Weighted clusters for a compass–Heisenberg-type model on the doubly decorated simple cubic lattice, K = (1, 1), J = 0.5

Spins 1/2 with Pauli matrices σ = (X, Y, Z) sit on the infinite simple cubic lattice with two extra sites in a row on every bond. Its 3D cell has seven sites (A, B1 to B6), and B5(0,−1,0) is B5 shifted by (0,−1,0) cells. Each cell's nine bonds form two symmetry classes:
class 1, K₁ = 1: x-bonds A–B2, A–B5, A–B6; y-bonds A–B1, A–B3, A–B4 (making six-arm stars)
class 2, K₂ = 1: z-bonds B1–B5(0,−1,0), B2–B3(−1,0,0), B4–B6(0,0,−1) (making dimers)
H = Σ K σᵞᵢσᵞⱼ + J Σ σᵢ·σⱼ counts each bond once, with J = 0.5. Here γ is the bond's own axis. Bound the ground-state energy per site, e.

Bounds are rounded outwards (lower ones down, upper ones up), and a tiny safety margin can shift even round values. Gaps and percentages come from the printed numbers.

Let k₁, k₂ be the means of ⟨σᵞσᵞ⟩ over each class and c₁, c₂ those of ⟨σ·σ⟩ over each class. Then e = (6/7)k₁ + (3/7)k₂ + (3/7)c₁ + (3/14)c₂. A symmetry that permutes the bonds' axes permutes X, Y and Z with them, by a rotation that includes time reversal if the permutation is odd. One bond is diagonal in Bell states, with levels −2.5, −0.5, 1.5, 1.5. Term by term, e ≥ −(9/7) × 2.5 > −3.2143.

Any state bounds e from above. These repeat a unit along the given cell vectors, perhaps with commuting or disjoint gates on top, so that interval arithmetic can evaluate them on the infinite lattice.
optimized unit | repeated by | e ≤
14 unentangled spins | (1,1,0) (1,0,1) (0,1,1) | −1.1447
14 spins with 18 commuting gates exp(−iθSᶻSᶻ), one a bond, in local axes | (1,1,0) (1,0,1) (0,1,1) | −1.5667
one 14-site cluster | (1,1,0) (1,0,1) (0,1,1) | −1.5691
one 15-site and one 13-site cluster joined by three 4-site, one 3-site and four 2-site gates | (1,1,−2) (1,0,1) (0,1,1) | −1.6198

For Anderson's cluster bound, spread one cell's total couplings, 6 for k₁, 3 for k₂, 3 for c₁ and 1.5 for c₂, over the matching terms in a cluster, to make an operator W. Averaged over its symmetry copies, ⟨W⟩ = 7e in the ground state, so e ≥ λ/7 for its lowest eigenvalue λ. The weights can be tuned, and other terms added with weights that cancel over equivalent places, since neither changes that average. These are six of 45 clusters tried with tuned weights, each the best trade-off of bound and simplicity in its size range, except V, picked as a weaker contrast:
I, B1 with its two neighbours and two further sites: B1, A, B5(0,−1,0), B2, B6
II, B1 with its two neighbours and four further sites: B1, A, B5(0,−1,0), B5, A(0,−1,0), B3, B4
III, a class-1 bond with four of its six neighbours and three further sites: A, B2, B3, B3(−1,0,0), B2(1,0,0), B1, B4, B5(0,−1,0), B6(0,0,−1)
IV, a class-1 bond with five of its six neighbours and four further sites: A, B2, B3(−1,0,0), B1, B4, B5, B6, B1(0,1,0), B4(0,0,1), B5(0,−1,0), B6(0,0,−1)
V, A with its six neighbours and four further sites: A, B2, B1, B4, B3, B5, B6, B1(0,1,0), B4(0,0,1), B5(0,−1,0), B6(0,0,−1)
VI, A with its six neighbours and six further sites: A, B1, B2, B3, B4, B5, B6, B1(0,1,0), B2(1,0,0), B3(−1,0,0), B4(0,0,1), B5(0,−1,0), B6(0,0,−1)

The table has certified lower bounds on e, with the number of free weights in brackets. The gap is from a row's best bound to the best trial state's energy, relative to that energy's magnitude, 1.6198.
cluster | sites | bonds by class | equal weights | tuned weights | added pair terms | added four-site terms | gap | seconds
I | 5 | 3+1 | −2.1676 | −2.0109 (2) | −1.9826 (6) | none free | 22% | 0.1
II | 7 | 5+1 | −1.9757 | −1.8732 (6) | −1.8249 (22) | −1.8237 (36) | 13% | 0.6
III | 9 | 4+4 | −1.8310 | −1.8176 (8) | −1.7949 (45) | not run | 11% | 1
IV | 11 | 5+5 | −1.7622 | −1.7592 (8) | −1.7408 (66) | not run | 7.5% | 21
V | 11 | 6+4 | −1.8079 | −1.7651 (2) | −1.7036 (19) | not run | 5.2% | 1
VI | 13 | 6+6 | −1.7189 | none free | −1.7005 (1) | not run | 5.0% | 15
On VI, tuned weights close none of the gap from −1.7189 and added pair terms 19%.

Number the sites of VI from 1 to 13. Each row's terms share its weight evenly.
for | terms | weight
k₁ | 1–2, 1–3, 1–4, 1–5, 1–6, 1–7 | 6
k₂ | 2–12, 3–10, 4–9, 5–13, 6–8, 7–11 | 3
c₁ | 1–2, 1–3, 1–4, 1–5, 1–6, 1–7 | 3
c₂ | 2–12, 3–10, 4–9, 5–13, 6–8, 7–11 | 1.5
Interval Cholesky factorization proves W ≥ −12.0318, so e ≥ −1.7189.

That optimum still tells apart operators that the lattice makes equivalent. Added terms equalize the set below.
added terms | mean beforehand | weight
X₂X₁₂, X₅X₁₃, X₄X₉, Y₃Y₁₀, Y₆Y₈, Y₇Y₁₁ | −0.765 | 2.7
X₃X₁₀, X₆X₈, X₇X₁₁, Y₂Y₁₂, Y₅Y₁₃, Y₄Y₉ | −0.864 | −2.7
The four earlier weights are now 6, 3, 3, 1.5. With this rounding, W ≥ −11.9033, so e ≥ −1.7005, a gain of 0.0184.

So −1.7005 ≤ e ≤ −1.6198, which is 0.4751 to 0.5558 below the unentangled state's −1.1447. Diagonalizing 14 sites with periods (1,1,0) (1,0,1) (0,1,1) gives an uncertified −1.6945.
uncertified mean | optimum of cluster VI | best trial state | difference × coefficient in e
k₁ | −0.4340 | −0.4491 | −0.0129
k₂ | −0.7938 | −0.7079 | 0.0368
c₁ | −1.1103 | −1.0129 | 0.0417
c₂ | −2.3915 | −2.3211 | 0.0151
The last column adds up to 0.0807, which is cluster VI's gap.

Retuning cluster IV, without added terms, at other values of J gives these bounds, beside its uncertified means:
J | e ≥ | k₁ | k₂ | c₁ | c₂
−0.1 | −0.8209 | −0.55 | −0.75 | −0.09 | 0.80
0.1 | −0.9801 | −0.56 | −0.74 | −0.99 | −2.29
0.3 | −1.3616 | −0.52 | −0.77 | −1.12 | −2.34
0.7 | −2.1629 | −0.47 | −0.79 | −1.18 | −2.37
0.9 | −2.5695 | −0.46 | −0.79 | −1.19 | −2.38
1.3 | −3.3871 | −0.45 | −0.79 | −1.20 | −2.38
Used as a trial state at another J, the original ground state has energy e + ((6/7)c₁ + (3/7)c₂)(J − 0.5), which can't be below that row's bound. Since e ≤ −1.6198, J = 1.3 gives (6/7)c₁ + (3/7)c₂ ≥ (−3.3871 + 1.6198)/0.8 ≥ −2.210 and J = 0.1 gives (6/7)c₁ + (3/7)c₂ ≤ (−0.9801 + 1.6198)/(−0.4) ≤ −1.599.